How much charge puts KF²⁷⁺'s 2pπ level at −78.125?

An electron in ℝ³ has H = −½Δ − λ(19/r_A + 9/r_B) in atomic units, with A and B fixed 0.4 apart. 2pπ is the lowest level with axial angular momentum 1. We enclose the coupling λ at which its energy is −78.125.

Bounds are rounded outwards (lower ones down, upper ones up), and the denominator ⟨P·WP⟩ is rounded down. Gaps come from the printed bounds.

Put ξ = (r_A+r_B)/0.4, η = (r_B−r_A)/0.4 and ψ = (x+iy)e^(−2.5ξ)P(ξ,η), with AB along z. Times 2r_Ar_B, the equation becomes LP = λWP, with W = 11.2ξ + 4η ≥ 7.2 and
LP = −(ξ²−1)(P_ξξ − 5P_ξ) − 4ξ(P_ξ − 2.5P) − (1−η²)(P_ηη − 6.25P) + 4ηP_η.
L is symmetric for the weight [(ξ²−1)(1−η²)]e^(−5ξ), under which ξ and η are independent, with ⟨ξ⟩ = 43/30, ⟨ξ²⟩ = 161/75, ⟨ξ³⟩ = 169/50, ⟨ξ⁴⟩ = 2111/375, ⟨η²⟩ = 1/5, ⟨η⁴⟩ = 3/35, ⟨η⁶⟩ = 1/21, ⟨η⁸⟩ = 1/33 and ⟨η¹⁰⟩ = 3/143.

λ is the lowest eigenvalue of this problem, and Temple's bound needs a floor ρ under the second. The values of 1/λ are the eigenvalues of the attraction relative to −½Δ + 78.125. For one charge Z they are (2/25)Z times 1/2 (once), 1/3, 1/4, …, from hydrogen's levels at m = 1. By Weyl's inequality, the sum's second is at most A's second plus B's first. So 1/λ₂ ≤ (38/25)(1/3) + (18/25)(1/2), and ρ = 15/13 will do. Adding the two top ones already gives λ ≥ 25/28.

L acts as
L(1) = 6.25 + 10ξ − 6.25η²,
L(η) = 10.25η + 10ξη − 6.25η³,
L(η²) = −2 + 16.25η² + 10ξη² − 6.25η⁴,
L(η³) = −6η + 24.25η³ + 10ξη³ − 6.25η⁵,
L(ξ) = −5 + 2.25ξ + 15ξ² − 6.25ξη²,
so P = 4 + ξ + 7η + 8η² + 4η³ has LP = 4 + 42.25ξ + 47.75η + 15ξ² + 70ξη + 105η² + 73.75ξη² + 53.25η³ + 40ξη³ − 50η⁴ − 25η⁵ and WP = 44.8ξ + 16η + 11.2ξ² + 82.4ξη + 28η² + 89.6ξη² + 32η³ + 44.8ξη³ + 16η⁴.
Then ⟨P·LP⟩/⟨P·WP⟩ ≈ 1355.60/1230.49, the mean, is between 1.1016 and 1.1017, so λ ≤ 1.1017. The residual f = LP − 1.1WP is
4 − 7.03ξ + 30.15η + 2.68ξ² − 20.64ξη + 74.2η² − 24.81ξη² + 18.05η³ − 9.28ξη³ − 67.6η⁴ − 25η⁵.
Averaged over η, f² is about 425.64 − 692.47ξ + 364.01ξ² − 64.277ξ³ + 7.1824ξ⁴, and its exact coefficients give ⟨f²⟩ ≤ 37.7. The variance is at most ⟨f²/W⟩/⟨P·WP⟩, and W ≥ 7.2 puts that under 37.7/(7.2×1230.49) ≤ 0.00426. Temple's bound, mean − variance/(ρ − mean), is λ ≥ 1.1016 − 0.00426/(15/13 − 1.1017) ≥ 1.019.

Goerisch's device recovers what W ≥ 7.2 wastes: for any polynomial w, ⟨f²/W⟩ ≤ 2⟨fw⟩ − ⟨Ww²⟩ + ⟨(f−Ww)²⟩/7.2. From 5.24 at w = 0, the best w of degrees (0,1) in ξ and η gives 4.51 (λ ≥ 1.0313), (1,2) gives 3.31 (λ ≥ 1.0500), (1,4) gives 2.06 (λ ≥ 1.0694), (2,6) gives 1.96 (λ ≥ 1.0710) and (4,8) gives 1.95 (λ ≥ 1.0712).

At w = 0, dropping any term but the 4 from 4 + ξ + 7η + 8η² + 4η³ leaves only λ ≤ 1.16 without 7η, only λ ≤ 1.14 without 8η², [0.78, 1.11] without 4η³ and [0.97, 1.11] without ξ.

Lehmann's method maximizes Temple's bound over all P of given degrees in ξ and η, still with ρ = 15/13. The small w has the same degrees as P, and the large w, which the gap refers to, one more in ξ and two more in η. Each row raises whichever degree turns out to help more.
degrees | λ ≥ (small w) | λ ≥ (large w) | λ ≤ | gap/λ | time
(0,0) | none | none | 1.205 | – | 2 ms
(0,1) | none | 0.042 | 1.135 | 99% | 3 ms
(0,2) | 0.820 | 0.969 | 1.107 | 13% | 5 ms
(0,3) | 0.999 | 1.056 | 1.102 | 4.2% | 6 ms
(1,3) | 1.070 | 1.084 | 1.100 | 1.5% | 20 ms
(1,4) | 1.0952 | 1.0970 | 1.0989 | 0.17% | 30 ms
(1,5) | 1.09778 | 1.09834 | 1.09879 | 0.041% | 60 ms
(2,5) | 1.098561 | 1.098669 | 1.098768 | 0.0090% | 80 ms
(2,6) | 1.098724 | 1.098748 | 1.098767 | 0.0017% | 0.1 s

By scaling, charges 19 and 9 at the distance 0.4λ have the energy (−78.125)/λ². By the virial theorem, distance times energy falls as they part, so KF²⁷⁺ at 0.4 has 2pπ above (−78.125)/1.098748 ≥ −71.11.